Lehmann's bounds on two ¹A′ levels of BeLiHe⁷⁺ (isosceles triangle with apex angle 120°, R = 0.8 bohr)

Two electrons move in the continuum around fixed nuclei: Be and He are each a distance R from Li, at an angle of 120°, where R = 0.8. In atomic units Ĥ = h₁ + h₂ + 1/r₁₂, with h = −∇²/2 − 4/r_Be − 3/r_Li − 2/r_He. Energies omit the nuclear repulsion, 6/0.8 + 12/0.8 + 8/1.3856 ≈ 28.274. The point group is Cs, with Be at (0.56, 0, 0), Li at (−0.21, −0.22, 0) and He at (−0.79, 0.33, 0). In the sector ¹A′ (totally symmetric), the levels are E₀ ≤ E₁ ≤ …, with each multiplet counted once. Enclose the lowest few together.

Energy bounds are rounded outwards (lower ones and ρ down, upper ones up), and certified gaps are rounded up. The height above E₀ and its percentage come from the printed bounds.

The states of h below −1.97 are counted by the eigenvalues above 1 of its Birman–Schwinger kernel. Expanding that in 1950 Sturmians, with a bound on the rest, shows that eigenvalue number 30 is at most 0.973, so there are only 29: 19×a′ + 10×a″. Gaussian orbitals |i⟩ approximate those, and 8×a′ + 3×a″ more allow for correlation. Bounds on their residuals prove h ≥ Σ eᵢ|i⟩⟨i| − 1.97(1 − P), where P projects on all 40. These are the main ones used below, with their radius about the centre of charge, their mean inverse distance from each kind of centre (which shows where they sit) and their e:

orbital | √⟨r²⟩ | ⟨1/r_Be⟩ | ⟨1/r_Li⟩ | ⟨1/r_He⟩ | e
1a′ | 0.600 | 3.35 | 1.86 | 0.88 | −13.776
2a′ | 0.667 | 2.03 | 2.65 | 1.34 | −10.672
3a′ | 0.942 | 1.00 | 1.52 | 1.89 | −7.348
4a′ | 1.1 | 1.15 | 1.20 | 1.20 | −5.879
5a′ | 1.3 | 1.18 | 0.87 | 0.79 | −5.124
6a′ | 1.2 | 1.06 | 1.07 | 0.91 | −4.653

Without repulsion a configuration has its bare energy, the sum of its e. A state with an electron outside P is only known to lie above −13.776 − 1.97 = −15.746, a ceiling on every bound from these orbitals. Bazley's projection restores part of the repulsion: by Cauchy–Schwarz, 1/r₁₂ is at least the operator that is (Q r₁₂ Q)⁻¹ on a set Q of configurations and 0 elsewhere, so that replacement lowers every level.

Alone in Q, a configuration is lifted by 1/⟨r₁₂⟩, which is less than its true ⟨1/r₁₂⟩, while the others stay at their bare energies. The lowest few are:

sector | configuration | bare | ⟨r₁₂⟩ | bare + 1/⟨r₁₂⟩ | ⟨1/r₁₂⟩
¹A′ | (1a′)² | −13.776 − 13.776 = −27.552 | 0.6360 | −25.98 | 2.14
¹A′ | 1a′ 2a′ | −13.776 − 10.672 = −24.448 | 0.6833 | −22.98 | 2.10
¹A′ | (2a′)² | −10.672 − 10.672 = −21.344 | 0.8316 | −20.14 | 1.71
¹A′ | 1a′ 3a′ | −13.776 − 7.348 = −21.124 | 1.101 | −20.22 | 1.20
¹A′ | 1a′ 4a′ | −13.776 − 5.879 = −19.655 | 1.142 | −18.78 | 1.23
¹A′ | 1a′ 5a′ | −13.776 − 5.124 = −18.900 | 1.278 | −18.12 | 1.05
¹A′ | 1a′ 6a′ | −13.776 − 4.653 = −18.429 | 1.247 | −17.63 | 1.07

That projection supplies a ρ ≤ Eₙ. Take the lowest n Ritz functions ψ of K correlated Gaussians, with upper bounds λ and residuals r = (Ĥ − λ)ψ. If their matrix of (Ĥ − x)(Ĥ − ρ) has k negative eigenvalues, then at least k levels lie between x and ρ, so Eₙ₋ₖ > x. That is Lehmann's bound. Even with half its kinetic energy, h is certified to stay above −24. So with T the electrons' kinetic energy and any s > 0, Ĥ + c ≥ (T + s)/2 for c = 48 + s/2. Dividing the product by Ĥ + c gives a weighted bound, in which (ρ + c)μ takes the place of ‖r‖² when x is near λ, for a certified μ ≥ 2⟨r|(T + s)⁻¹|r⟩. For comparison, "one by one" estimates the gap from applying that to single functions from the top down, each taking as its ρ the better of the result for the level above and Bazley's bound on it.

¹A′ has 27·28/2 (a′⊗a′) + 13·14/2 (a″⊗a″) = 469 configurations. With Q made from the lowest orbitals:

orbitals | size of Q | E₀ ≥ | E₁ ≥ | E₂ ≥
1 | 1 | −25.980 | −24.448 | −21.344
2 | 3 | −25.898 | −22.890 | −21.124
3 | 6 | −25.887 | −22.864 | −20.165
4 | 7 | −25.882 | −22.864 | −20.165
6 | 16 | −25.842 | −22.813 | −20.154
9 | 31 | −25.832 | −22.787 | −20.142
13 | 55 | −25.827 | −22.784 | −20.112
29 | 245 | −25.810 | −22.759 | −20.097
34 | 342 | −25.759 | −22.700 | −20.078
40 | 469 | −25.695 | −22.602 | −20.028

Take n = 2, ρ = −20.028, s = 10 and c = 53. In brackets is each Ritz value's gap to its weighted lower bound, with both rounded outwards:

K | λ₀ | λ₁ | seconds
8 | −25.333 (3.884) | −22.090 (4.891) | 0.2
16 | −25.490 (0.845) | −22.313 (2.165) | 0.5
32 | −25.536 (0.184) | −22.386 (0.621) | 1.1
64 | −25.547 (0.031) | −22.404 (0.104) | 2.9
128 | −25.5497 (0.0037) | −22.407 (0.015) | 7.9
256 | −25.54992 (0.00045) | −22.4080 (0.0017) | 24

At K = 256, the certified gaps compare with the estimates from the matrix's diagonal alone:

level | ‖r‖²/(ρ − λ) | unweighted gap | μ(ρ + c)/(ρ − λ) | weighted gap | one by one
E₀ | 2.58/5.52192 ≈ 0.47 | 0.48 | 7.49×10⁻⁵·32.972/5.52192 ≈ 0.00045 | 0.00045 | 0.00073
E₁ | 2.68/2.3800 ≈ 1.1 | 1.2 | 0.000117·32.972/2.3800 ≈ 0.0016 | 0.0017 | 0.0016

level | leading configurations (uncertified) | best enclosure | height above E₀
E₀ | (1a′)² 96% | [−25.55037, −25.54992] | —
E₁ | 1a′ 2a′ 95% | [−22.4097, −22.4080] | [3.14022, 3.14237] (±0.034%)